Ground state of a quantum graph with two independent loops and six Dirichlet ends

The wires are AB, AD, BC, BD, DE, EF, FG, FH, FI, GI, HJ, AO, EO, FO, GO, HO, IO of length 1. On each, the Hamiltonian is −d²/dx². At an end marked O, ψ = 0. At the vertices A to J, ψ is continuous and its outgoing slopes add up to zero. Bound the lowest level λ₁.

Bounds are rounded outwards (lower ones down, upper ones up), and the tabulated energies are rounded up. Gaps come from the printed bounds.

The total length is 17, and cutting BC or HJ would isolate a part from O, so rearrangement onto an interval with one free end gives λ₁ ≥ π²/1156 ≥ 0.00853.

The torsion function w solves −w″ = 1. Its vertex values, named after the vertices, obey Σ(own − neighbour's)/ℓ = Σℓ/2, summed over a vertex's wires, of lengths ℓ:

6A − 2B − 2D = 3
−2A + 6B − 2C − 2D = 3
−2B + 2C = 1
−2A − 2B + 6D − 2E = 3
−2D + 6E − 2F = 3
−2E + 10F − 2G − 2H − 2I = 5
−2F + 6G − 2I = 3
−2F + 6H − 2J = 3
−2F − 2G + 6I = 3
−2H + 2J = 1

So (A, B, C, D, E, F, G, H, I, J) = (1626, 2246, 2480, 1930, 1216, 1016, 859, 976, 859, 1210)/468.

wire | ℓ | w, with x from the first end | maximum | ∫w | ∫w²
AB | 1 | 271/78 + 427x/234 − x²/2 | 4.799 at B | 4.220 | 17.96
AD | 1 | 271/78 + 269x/234 − x²/2 | 4.124 at D | 3.882 | 15.11
BC | 1 | 1123/234 + x − x²/2 | 5.299 at C | 5.132 | 26.36
BD | 1 | 1123/234 − 41x/234 − x²/2 | 4.799 at B | 4.545 | 20.70
DE | 1 | 965/234 − 40x/39 − x²/2 | 4.124 at D | 31/9 | 12.06
EF | 1 | 304/117 + 17x/234 − x²/2 | 2.601 at x = 17/234 | 2.468 | 6.11
FG | 1 | 254/117 + 77x/468 − x²/2 | 2.184 at x = 77/468 | 2.087 | 4.36
FH | 1 | 254/117 + 97x/234 − x²/2 | 2.257 at x = 97/234 | 2.212 | 4.89
FI | 1 | 254/117 + 77x/468 − x²/2 | 2.184 at x = 77/468 | 2.087 | 4.36
GI | 1 | 859/468 + x/2 − x²/2 | 1.960 at x = 1/2 | 1.919 | 3.68
HJ | 1 | 244/117 + x − x²/2 | 2.585 at J | 2.419 | 5.87
AO | 1 | 271/78 − 116x/39 − x²/2 | 3.474 at A | 71/39 | 4.32
EO | 1 | 304/117 − 491x/234 − x²/2 | 2.598 at E | 1.382 | 2.48
FO | 1 | 254/117 − 391x/234 − x²/2 | 2.171 at F | 1.169 | 1.76
GO | 1 | 859/468 − 625x/468 − x²/2 | 1.835 at G | 1.001 | 1.28
HO | 1 | 244/117 − 371x/234 − x²/2 | 2.085 at H | 1.126 | 1.63
IO | 1 | 859/468 − 625x/468 − x²/2 | 1.835 at I | 1.001 | 1.28

For a positive function, the least value of −w″/w is a lower bound (Barta), so λ₁ ≥ 1/max w ≥ 0.1887. As a trial state, w gives λ₁ ≤ ∫w/∫w² ≈ 41.91/134.2, at most 0.3123.

Grounding one more vertex (ψ = 0 there) gives a lowest level of at most λ₂. The new torsion function peaks at 2.457 for A, 2.439 for B, 5/2 for C, 45/19 for D, 4 for E, 92/19 for F, 5.162 for G, 88/17 for H, 5.162 for I and 194/37 for J. With D grounded it has A = 1, B = 3/2, C = 2, E = 41/38, F = 33/19, G = 123/76, H = 71/38, I = 123/76, J = 45/19 and peaks at J, so Barta gives λ₂ ≥ 0.422.

With more digits, the energy of w is 41.915/134.23 ≈ 0.31226, and its variance is 17/134.23 − 0.31226² ≈ 0.02914. Temple's bound is 0.31226 − 0.02914/(0.422 − 0.31226), so λ₁ ≥ 0.0467, no better than Barta's 0.1887. Each further step solves −v″ = w and replaces w by v. The table gives its energy and variance, and Temple's bound both with λ₂ ≥ 0.422 and with λ₂ ≥ 0.605, which an exact count of levels proves.

step | upper | variance | lower, with 0.422 | with 0.605 | smaller gap/upper | time so far
1 | 0.31227 | 0.02914 | 0.0467 | 0.2127 | 32% | <1 ms
2 | 0.2747 | 0.00322 | 0.2528 | 0.2649 | 3.6% | 2 ms
3 | 0.2671 | 0.00062 | 0.2630 | 0.2652 | 0.71% | 4 ms
4 | 0.26559 | 0.00012 | 0.26482 | 0.26523 | 0.14% | 7 ms

With the bound on λ₂ at 2.28 times the last energy, this converges slowly. On a wire of length ℓ, a solution of energy k² is fixed by its end values, which allows an exact count. The number of levels below k² is Σ⌊kℓ/π⌋ plus the number of negative Gaussian pivots of the vertex matrix with diagonal Σ cot kℓ and off-diagonals −1/sin kℓ.

Here every kℓ is below π, so only the pivots count.

k | pivots, A to J | count
0.515 | 5.30, 4.52, 0.856, 0.924, 0.838, 3.91, 4.25, 3.99, 1.18, 0.0068 | 0
0.5151 | 5.30, 4.52, 0.855, 0.922, 0.831, 3.88, 4.24, 3.97, 1.13, −0.058 | 1

The count alone gives 0.26522 ≤ λ₁ ≤ 0.26533. The iteration's best lower bound is sharper, so in all 0.26523 ≤ λ₁ ≤ 0.26533.